An image state outside a metal in a parallel magnetic field

The image charge is 1, so v = 0.25/z. In atomic units H = −½ d²/dz² + V on the continuum z > 0, with a hard wall at 0 and V = −v + 0.00005z², for B = 0.01 and an orbit centred on the wall. Enclose E, the lowest level.

Bounds are rounded outwards (lower ones down, upper ones up), and coefficients so as to lower each tangent and raise the parabola; even an exact value may get a small safety margin. Gaps and percentages come from the printed numbers.

Since V ≥ −0.25/z, the Coulomb level with no nodes, n = 1, gives E ≥ −0.25²/(2·1²) = −1/32. V is convex in 1/z, so it lies above its tangent at z = 3.9, 0.00228 − 0.256/z. Hence E ≥ 0.00228 − 0.256²/(2·1²) ≥ −0.03049. V is concave in z², so it lies below the parabola −0.04807 + 0.0003135z² that touches at z = 7.8. Its frequency is ω = √0.000627, so E ≤ −0.04807 + 1.5ω ≤ −0.01051.

The positive function ψ = z (z + 320)^(224) exp(−0.95z) has
  Hψ/ψ = V − 0.45125 + 0.25/z + 213.5/(z + 320) − 24976/(z + 320)².
Interval arithmetic shows that this exceeds −0.0297 everywhere, so by Barta's theorem E does too.
Some values, each from the unrounded v:
z | V | tangent | parabola | Hψ/ψ
0.2 | −1.25 | −1.28 | −0.0481 | −0.0281
0.6 | −0.417 | −0.424 | −0.0480 | −0.0283
1 | −0.250 | −0.254 | −0.0478 | −0.0285
3 | −0.0829 | −0.0831 | −0.0452 | −0.0292
4 | −0.0617 | −0.0617 | −0.0431 | −0.0294
6 | −0.0399 | −0.0404 | −0.0368 | −0.0296
8 | −0.0281 | −0.0297 | −0.0280 | −0.0293
10 | −0.0200 | −0.0233 | −0.0167 | −0.0286
30 | 0.0367 | −0.00625 | 0.234 | −1.36e-4

Temple's E ≥ ⟨H⟩ − variance/(ρ − ⟨H⟩) needs a floor ρ under all but one level. The tangent at z = 10, with n = 2, gives 0.01499 − 0.3501²/(2·2²) ≥ −0.00034. That is used as ρ. The trial φ = z (1 − 0.04z)exp(−0.21z) has Hφ = z (−0.02885 + 0.000882z)exp(−0.21z) + (V + 0.25/z)φ, so ⟨H⟩ ≈ 0.034703 − 0.065791 + 0.002024 = −0.029064, the first term being kinetic, with variance 1.15e-6. Subtracting 1.15e-6/0.0287 gives E ≥ −0.02911.

Lehmann's and Ritz's bounds from z (1 + (α − 0.25)z)exp(−αz), with a geometric sequence of α chosen afresh in each row. The moments (uncertified) are Ritz's, and the variance is that of the mixture with the highest Temple bound. Gaps are relative to the last ⟨v⟩.
functions | first α | ratio | ⟨z⟩ | ⟨v⟩ | variance | lower | upper | gap/⟨v⟩ | seconds, given the α
1 | 0.21 | – | 5.58 | 0.0658 | 1.1e-6 | −0.029105 | −0.029064 | 6.2e-4 | 0.01
2 | 0.17 | 1.2 | 5.58 | 0.0658 | 3.2e-7 | −0.0290849 | −0.0290757 | 1.4e-4 | 0.02
3 | 0.24 | 1.2 | 5.54 | 0.0662 | 4.7e-8 | −0.0290817 | −0.0290802 | 2.3e-5 | 0.02
5 | 0.3 | 1.2 | 5.54 | 0.0662 | 3.5e-9 | −0.02908089 | −0.02908077 | 1.8e-6 | 0.03
8 | 0.2 | 1.2 | 5.54 | 0.0662 | 1.2e-10 | −0.0290807930 | −0.0290807891 | 5.9e-8 | 0.04

So −0.0290807930 ≤ E ≤ −0.0290807891. Half of the variance comes from z < 29 with one function, and from z < 19 with 8. Relative to ⟨v⟩, the earlier lower bounds fall short of the best upper one by 3.3% (Coulomb), 2.1% (tangent) and 0.94% (Barta).

Varying B:
B | tangent | parabola | lower | upper
0.0035 | −0.03118 | −0.01339 | −0.030961 | −0.030960
0.007 | −0.0309 | −0.0121 | −0.030139 | −0.030138
0.01 | −0.03049 | −0.01051 | −0.029081 | −0.029080
0.014 | −0.02978 | −0.00794 | −0.027267 | −0.027266
0.028 | −0.02585 | 0.00353 | −0.018472 | −0.018469